A random-field ferromagnet on the triangular tube, repeating every 15 sites

The infinite triangular tube has sites (0,0,0), (0,1,0), (0,0,1), repeated with period (1,0,0), with metric R² = x² + y² + yz + z². Spins σ = ±1 have H = −Σ J σσ′ − Σ η σ, with bonds on the pairs at R² = 1. The couplings have period (5,0,0). A cell's sites are a (0,0,0), b (1,0,0), c (2,0,0), d (3,0,0), e (4,0,0), f (0,1,0), g (1,1,0), h (2,1,0), i (3,1,0), j (4,1,0), k (0,0,1), l (1,0,1), m (2,0,1), n (3,0,1), o (4,0,1). Two letters name a bond, which may cross into the next cell. Unless listed, J = 1 and η = 0.

Sample 1: η = −1 on m; η = 1 on h; η = 2 on g; η = −3 on n, o; η = 4 on j.
Sample 2: η = −1 on j, m; η = 1 on b, c, f, n; η = −2 on d, e; η = 3 on l; η = −4 on a, i, k; η = 4 on g, h.
Sample 3: η = −1 on o; η = 1 on j; η = −2 on f; η = 2 on m; η = −3 on n; η = 3 on a, b; η = −4 on e, g; η = 4 on d, l.
Sample 4: η = −1 on e; η = −2 on d, h; η = 2 on a; η = −3 on i, k; η = 3 on g, o; η = −4 on b, f.

Bound each sample's ground-state energy per cell, E₀, over all configurations of the infinite lattice.

Per cell, E = −S + 2W, where S is the sum of the strengths |J| and |η|, and W is that sum over the broken (positive) terms. A path of bonds between opposite fields, written [a…b], must break a bond or an end's field. If such paths are weighted so that those through each term add to at most its strength, their total weight is at most W. Those tried here repeat no letter and have at most 6 terms.

Sample 1 has S = 44. Its shortest candidates have 3 terms ([hm], [jo]), and the best weights give W ≥ 2. Breaking hm, jo in every cell would pay for these, but gives [glm] no break. Allowing up to 4, 5 terms (10, 35 candidates) gives 5, 7.
The certificate puts weight 1 on [jo], [glm], [jeo], [jin], [ghmn], [hcdn], [jfko]. So E₀ ≥ −44 + 2·7 = −30.
Setting σ = +1 on the whole cell breaks m, n, o (a single letter is a field), so W = 7 and E₀ = −30. The shortest paths proved 29% of W. A ground state can break terms with spare strength only at zero density, and here these are ab, ae, af, ak, bc, bg, bl, cm, de, di, fg, hi, kl, no.

Sample 2 has S = 63. Its shortest candidates have 3 terms ([ab], [af], [cd], [cm], [dn], [fj], [fk], [hi], [hm], [in], [kl], [lm], [mn]), and the best weights give W ≥ 7. Breaking ab, hi, kl, c, f, m, n in every cell would pay for these, but gives [afg] no break. Allowing up to 4, 5 terms (50, 166 candidates) gives 8, 9.
The certificate puts weight 1 on [ab], [cd], [dn], [fj], [hi], [kl], [lm], [gfk], [hmni]. So E₀ ≥ −63 + 2·9 = −45.
Setting σ = +1 only on b, c, g, h, l, m breaks ab, cd, fg, hi, kl, mn, f, m, n, so W = 9 and E₀ = −45. The shortest paths proved 78% of W.

Sample 3 has S = 61. Its shortest candidates have 3 terms ([ae], [af], [bg], [de], [dn], [ej], [fj], [gl], [jo], [mn]), and the best weights give W ≥ 8. Breaking ae, af, bg, de, dn, gl, mn, j in every cell would pay for these, but gives [akf] no break. Allowing up to 4, 5 terms (35, 105 candidates) gives 12, 13.
The certificate puts weight 1 on [af], [ae], [bg], [dn], [de], [gl], [mn], [akf], [gfj], [lko], [dije], [dchg], [mhin]. So E₀ ≥ −61 + 2·13 = −35.
Setting σ = +1 only on a, b, c, d, l, m breaks ae, af, ak, bg, ch, de, di, dn, gl, hm, kl, mn, j, so W = 13 and E₀ = −35. The shortest paths proved 62% of W. Strength is spare on ab, bc, bl, cm, eo, jo, lm, no, b, e, l.

Sample 4 has S = 57. Its shortest candidates have 3 terms ([ab], [ae], [af], [ak], [bg], [eo], [fg], [gh], [ko]), and the best weights give W ≥ 7. Breaking bg, fg, gh, ko, a, e in every cell would pay for these, but gives [blg] no break. Allowing up to 4 terms (23 candidates) gives 8.
The certificate puts weight 1 on [ak], [ab], [bg], [eo], [fg], [gh], [ko], [ijo]. So E₀ ≥ −57 + 2·8 = −41.
Setting σ = −1 on the whole cell breaks a, g, o, so W = 8 and E₀ = −41. The shortest paths proved 88% of W.

All this took 0.6 s.